Onsager's lower bound for Ti¹⁶⁺

Ti¹⁶⁺ (carbon-like titanium) has 6 electrons and a fixed nucleus, with H = Σᵢ(−½∇ᵢ² − 22/rᵢ) + W (continuum, nonrelativistic, atomic units), where W sums 1/rᵢⱼ over 15 pairs. Bound its lowest energy E by replacing W with a one-electron potential.

Bounds are rounded outwards (lower ones down, upper ones up). Gaps and percentages come from the printed numbers.

The Hartree–Fock determinant 1s² 2s² 2p² ³P gives E ≤ −657.3. Its repulsion, 65.5, is a spherical Hartree energy of 88.4 less X = 22.9 for exchange and self-interaction. Dropping W leaves hydrogenic shells with 2 and 4 electrons, so E ≥ −22²(2/2 + 4/8) = −726.0.

Smear each electron into a unit cloud ∝ exp(−|x − xᵢ|²/s²). By Newton's theorem two clouds repel by at most 1/rᵢⱼ, and the 6 clouds minus any screening charge σ have positive Coulomb energy, a square that we drop. If σ is a sum of Gaussians with charges q and radii a,

W ≥ Σᵢu(rᵢ) − D,  u(r) = Σq erf(r/√(a² + s²))/r − 1/(√(2π)s),  D = ΣΣqq′/√(π(a² + a′²)).

The electrons are now independent, so E is at least the sum of the 6 lowest levels of −½∇² − 22/r + u, less D. One Gaussian, with q = 5.77, a = 0.2 and s = 0.11, makes u = 5.77 erf(r/√0.0521)/r − 1/(0.11√(2π)) and D = 5.77²/(0.2√(2π)) ≤ 66.41. Sturm counts bound the levels from below, per electron: 1s² −218.16, 2s² −45.06, 2p² −43.15, so E ≥ −612.74 − 66.41 ≥ −679.2.

Mean radii run from 0.070 to 0.30, so let each electron take, at each r, the allowed s that makes u largest. Each row refits the parameters (the first four rows start from the later ones), and its gap is measured from −657.3.

Gaussians in σ | total charge | allowed widths | E ≥ | gap | gap/X | seconds
1 | 5.77 | 0.11 | −679.2 | 21.9 | 0.956 | 0.4
3 | 6 | 0.11 | −678.8 | 21.5 | 0.939 | 0.2
3 | 6.01 | 0.069, 0.15 | −675.6 | 18.3 | 0.799 | 0.3
3 | 6 | 0.063, 0.11, 0.19 | −674.8 | 17.5 | 0.764 | 0.3
1 | 5.3 | all | −676.0 | 18.7 | 0.817 | 0.2
2 | 5.9 | all | −674.1 | 16.8 | 0.734 | 0.2
3 | 6 | all | −674.0 | 16.7 | 0.729 | 0.7

Of the first row's gap, more Gaussians alone remove 1.8%, free widths alone 15%, and both 24%.

With the single width 0.11, (q, a) = (1.2, 0.11), (2.44, 0.2), (2.36, 0.3) gives D ≤ 67.01 and, per electron, the lower bounds 1s² −217.77, 2s² −45.00, 2p² −43.11, so E ≥ −611.76 − 67.01 ≥ −678.8.

The last row's (q, a) = (1.6, 0.071), (2.28, 0.19), (2.12, 0.36) gives D ≤ 74.41 (the unrounded sum of self-energies near 14.4, 10.9, 4.98 and cross terms near 20.3, 10.4, 13.4). At a few radii, with one term for each Gaussian and the smeared electron's self-energy last, adding the terms as rounded:

r | best s | u(r) | screened charge 22 − ru
0.05 | 0.057 | 18.0 + 12.7 + 6.5 − 7.0 = 30.2 | 20.5
0.1 | 0.076 | 13.2 + 11.6 + 6.3 − 5.2 = 25.9 | 19.4
0.2 | 0.12 | 7.7 + 9.0 + 5.8 − 3.3 = 19.2 | 18.2
0.5 | 0.28 | 3.15 + 4.39 + 3.73 − 1.42 = 9.85 | 17.1

Its lowest levels, beside those of the bare nucleus:

subshell | electrons | −22²/2n² | level ≥ | running sum
1s | 2 | −242 | −213.43 | −426.86
2s | 2 | −60.5 | −44.11 | −515.08
2p | 2 | −60.5 | −42.25 | −599.58

So E ≥ −599.58 − 74.41 ≥ −674.0, and the gap of 16.7 is 2.5% of the upper bound's size and 25% of the repulsion. Deleting each Gaussian in turn, without refitting, costs 11, 11 and 4.9.

Evaluating each step in the determinant splits the gap (uncertified):

source | first row | last row
smearing | 12.76 | 8.60
square: clouds about their spherical mean | 8.40 | 7.88
square: that mean minus σ | 0.41 | 0.01
the rest: orbital relaxation, mesh and rounding | 0.33 | 0.21

The hole energy, u minus the potential of σ, stands in for exchange. Per electron:

orbital | ⟨r⟩ | s there | exchange | hole energy | ratio
1s | 0.070 | 0.064 | −7.08 | −10.2 | 1.4
2s | 0.30 | 0.17 | −2.00 | −3.86 | 1.9
2p | 0.26 | 0.15 | −2.36 | −4.40 | 1.9

Summed over the determinant's electrons, hole energies overshoot exchange by 6.2 and 7.8 in shells n = 1 and 2. The gap is 40% of the 2p orbital's binding energy, 41.5.